The magnetization curve of the spin-½ XXZ sawtooth chain

Each cell n ∈ ℤ has spins aₙ and bₙ of length ½ (ħ = 1), and

H = H₀ − h Sᶻ_total, with H₀ = Σₙ [aˣₙbˣₙ + aʸₙbʸₙ + bˣₙaˣₙ₊₁ + bʸₙaʸₙ₊₁ + 0.5 (aᶻₙbᶻₙ + bᶻₙaᶻₙ₊₁) + 1.5 (aˣₙaˣₙ₊₁ + aʸₙaʸₙ₊₁) + 0.75 aᶻₙaᶻₙ₊₁].

Bound M, the ground state's Sᶻ per cell, for h ≥ 0.

Bounds on energies, M and h are rounded outwards (lower ones down, upper ones up). Widths come from the printed bounds.

Let e(h) be the ground-state energy per cell. At h = 2, the translates of

K = aˣ₁bˣ₁ + aʸ₁bʸ₁ + bˣ₁aˣ₂ + bʸ₁aʸ₂ + 0.5 aᶻ₁bᶻ₁ + 0.5 bᶻ₁aᶻ₂ + 1.5 (aˣ₁aˣ₂ + aʸ₁aʸ₂) + 0.75 aᶻ₁aᶻ₂ − aᶻ₁ − aᶻ₂ − 2 bᶻ₁

add up to H. The sectors of K begin at 2.4375 for total Sᶻ = −3/2 (1 state), −0.327 for −½ (3), −1.9375 for ½ (3) and −1.5625 for 3/2 (1). So e(2) ≥ −1.9375.

Below, L ≤ e comes in the same way from clusters of up to nine spins, with the best added operator that cancels between translates. These are separate certificates, which are not printed, and L(2) = −1.739 improves on the bound from K. A matrix-product state with ⟨H₀⟩ ≤ ε and magnetization m (both rounded safely) gives e ≤ U = ε − hm, rounded up. Reversing all spins shows that M ≥ 0 for h > 0. A ground state at h is a trial state at h′, so (h′ − h)M ≤ U(h) − L(h′), and the best h′ on each side gives the last column. A cluster certificate proves M = 1 for h > 2.751.

h | ε | m | U | L | proved M
0 | −0.6848 | 0 | −0.6848 | −0.701 | within ±0.38
0.25 | −0.6621 | 0.388 | −0.7591 | −0.778 | 0.23 to 0.50
0.5 | −0.6388 | 0.4522 | −0.8649 | −0.885 | 0.34 to 0.55
0.75 | −0.6124 | 0.4948 | −0.9835 | −1.007 | 0.41 to 0.59
1 | −0.5815 | 0.53 | −1.1115 | −1.137 | 0.45 to 0.63
1.25 | −0.5398 | 0.5671 | −1.2486 | −1.278 | 0.48 to 0.66
1.5 | −0.4868 | 0.6056 | −1.3952 | −1.428 | 0.51 to 0.69
1.75 | −0.4199 | 0.6468 | −1.5518 | −1.579 | 0.55 to 0.73
2 | −0.3341 | 0.6925 | −1.7191 | −1.739 | 0.58 to 0.79
2.25 | −0.2197 | 0.7462 | −1.8986 | −1.916 | 0.63 to 0.83
2.5 | −0.0517 | 0.8167 | −2.0934 | −2.113 | 0.70 to 0.88
2.75 | 0.43751 | 1 | −2.31249 | −2.31251 | 0.79 to 1
3 | 0.4375 | 1 | −2.5625 | −2.5625 | 1

The trial magnetization rises at every step of this grid until it saturates.

At h = 1.5, the rows 0.75 and 2 give (−1.007 + 1.3952)/0.75 ≤ M ≤ (−1.3952 + 1.739)/0.5. That interval depends on the cluster (a run of sites in the order a₁, b₁, a₂, …) as follows.

best of up to three clusters of each length, by the sum of both L | L(0.75) | L(2) | M(1.5) | width, as a part of saturation | time
a₁b₁a₂ | −1.313 | −1.9375 | 0.10 to 1 | 90% | 0.04 s
a₁…b₂ | −1.313 | −1.938 | 0.10 to 1 | 90% | 0.05 s
a₁…a₃ | −1.053 | −1.813 | 0.45 to 0.84 | 39% | 0.07 s
a₁…b₃ | −1.04 | −1.813 | 0.47 to 0.84 | 37% | 0.1 s
a₁…a₄ | −1.038 | −1.753 | 0.47 to 0.72 | 25% | 0.2 s
a₁…b₄ | −1.035 | −1.753 | 0.48 to 0.72 | 24% | 0.4 s
first table (up to 9 spins) | −1.007 | −1.739 | 0.51 to 0.69 | 18% | 5 s

The rounded table can't prove an exactly flat plateau, but it limits how wide one can be. A state of magnetization M has ⟨H₀⟩ ≥ L + hM for every row of the first table. To be a ground state it must lie at or below every trial energy, which is possible only between the fields listed here for chosen values of M.

M | ⟨H₀⟩ ≥ | lowest h | highest h
0 | −0.701 | 0 | (−0.6621 + 0.701)/0.388 ≤ 0.11
1/2 | −0.632 | (−0.632 + 0.6621)/(0.5 − 0.388) ≥ 0.26 | (−0.5398 + 0.632)/(0.5671 − 0.5) ≤ 1.38